Zero-point energy of ⁹Be¹⁶O⁻ from local energies

The ²Σ⁺ state of ⁹Be¹⁶O⁻, not rotating and with electron spin ignored, is modelled in cm⁻¹ on the whole line by

H = −10.56 d²/dx² + V, V = 43460y² − 300y³ + 2500y⁴, y = 1 − e⁻ˣ < 1.

Here x = 1.9(r − 1.378) for a bond length r in Å, and the reduced mass 5.7643 u gives the kinetic coefficient K = 10.56. V was fitted to CCSD(T)/def2-TZVPPD energies from 1.15 to 1.76 Å (rms error 3 cm⁻¹ about its unrounded minimum) and made to keep a single well outside that range; the rounded numbers define H.

Enclose the lowest eigenvalue E₀, and test the spectroscopic formulas for ⁹Be¹⁶O⁻ against it. All claims are about this model, not about experiment.

Bounds, including any figure marked "at least", are rounded outwards (lower ones down, upper ones up). Slacks and percentages come from the printed numbers.

Expanding, V = 43460(x² − 1.007x³ + 0.6512x⁴ + …). Perturbation theory then gives levels Y₀₀ + ωₑ(v + ½) − ωₑxₑ(v + ½)², with ωₑ = 2√(10.56·43460) = 1354.89867, ωₑxₑ = 9.75910 and Dunham's constant Y₀₀ = 0.23680.

A Morse curve D(y − η)² has levels (2v + 1)√(KD)(1 − η) − K(v + ½)². With D = 43487 and η = 2.5×10⁻⁵, V minus that curve is about −2.718×10⁻⁵ + 2.174y − 27y² − 300y³ + 2500y⁴, which is at least −0.14 (lowest at y = −0.060). So

E₀ ≥ √(10.56·43487)·0.999975 − 10.56/4 − 0.14 ≥ 674.86.

For A = d/dx + W(y), H = K A†A + U with U = V − KW² + K(1 − y)dW/dy, so E₀ ≥ min U. A linear W repeats the Morse comparison. A term wy² in W would cancel the −300y³ at w ≈ −0.221, and keeps U bounded below for |w| < √(2500/10.56) = 15.4. Take

W = −0.50344 + 64.18y − 0.22y²,
U ≈ 675.064 + 0.01646y − 35.1y² − 1.794y³ + 2499y⁴.

U has minima 674.941 at y = −0.084 and 674.941 at y = 0.084, so E₀ ≥ 674.94. That removes 21% of the Morse bound's slack. It is still 0.30 under the best upper bound below, 675.243187. In an uncertified grid solution the discarded K⟨A†A⟩ accounts for 0.00041 cm⁻¹, and the rest is the mean of U above the bound.

From above, take φ = exp(−63.7x − 64.2e⁻ˣ). Integrating by parts, 128.4⟨yⁿ⁺¹⟩ = (1 − n)⟨yⁿ⟩ + n⟨yⁿ⁻¹⟩, so ⟨y⟩ = 0.007788, ⟨y²⟩ = 0.00778816199, ⟨y³⟩ = 6.0655×10⁻⁵ and ⟨y⁴⟩ = 0.000181022. The kinetic energy is 10.56·63.7/2, and

E₀ ≤ ⟨H⟩ ≈ 336.336000 + 338.473520 − 0.018197 + 0.452554, at most 675.24388.

The local energy Hφ/φ ≈ 675.31 − 64.52y² − 300y³ + 2500y⁴ has variance σ² = 2.1214. Also V ≥ 43600y² − 5, which puts E₁ above 2006. Temple's inequality, E₀ ≥ ⟨H⟩ − σ²/(E₁ − ⟨H⟩), then lowers ⟨H⟩ by 2.1214/(2006 − 675.24388) ≈ 0.001594, to E₀ ≥ 675.24228.

Now multiply φ by a polynomial F(y). Any positive ψ gives Barta's bound E₀ ≥ min Hψ/ψ, which is the factorization with W = −ψ′/ψ; a linear program chooses F for it. Temple's bound uses the F of lowest energy (Ritz's). Each slack is the distance below 675.243187, relative to the anharmonic shift |E₀ − ωₑ/2| = 2.21.

degree ≤ | Barta | slack | Temple | slack | Ritz (upper) | time
0 | 674.0 | 56% | 675.24228 | 0.041% | 675.24388 | 100 ms
2 | 674.84 | 18% | 675.24260 | 0.027% | 675.24338 | 400 ms
4 | 674.97 | 12% | 675.243176 | 0.00050% | 675.243190 | 900 ms
6 | 675.2374 | 0.26% | 675.243186 | 4.5×10⁻⁵% | 675.243187 | 900 ms
8 | 675.24294 | 0.011% | 675.243186 | 4.5×10⁻⁵% | 675.243187 | 1.3 s

Barta's certificate for degree ≤ 4 is F = 1 + 0.0037y + 0.01y² + 0.09y³ + 0.02y⁴. Its local energy dips to 674.971 at y = −0.091 and 674.974 at y = 0.083, while φ has an rms width of 0.088 in y. Sturm's theorem shows that neither F nor (H − 674.97)(Fφ)/φ has a root with y ≤ 1.

Barta's bound passes Temple's for φ alone at degree 8. For ⁹Be¹⁶O⁻ the best enclosure is 675.243186 ≤ E₀ ≤ 675.243187 cm⁻¹. Hence ωₑ/2 = 677.45 is too high by at least 2.2, ωₑ/2 − ωₑxₑ/4 = 675.010 is too low by at least 0.23 and ωₑ/2 − ωₑxₑ/4 + Y₀₀ = 675.24636 is too high by at least 0.0031.

Gaps and ratios use the printed bounds unless stated. Intermediate decimals and uncertified values are each rounded from full precision. The final lower bound is the table's at degree 6, and the worked certificates are lower rungs.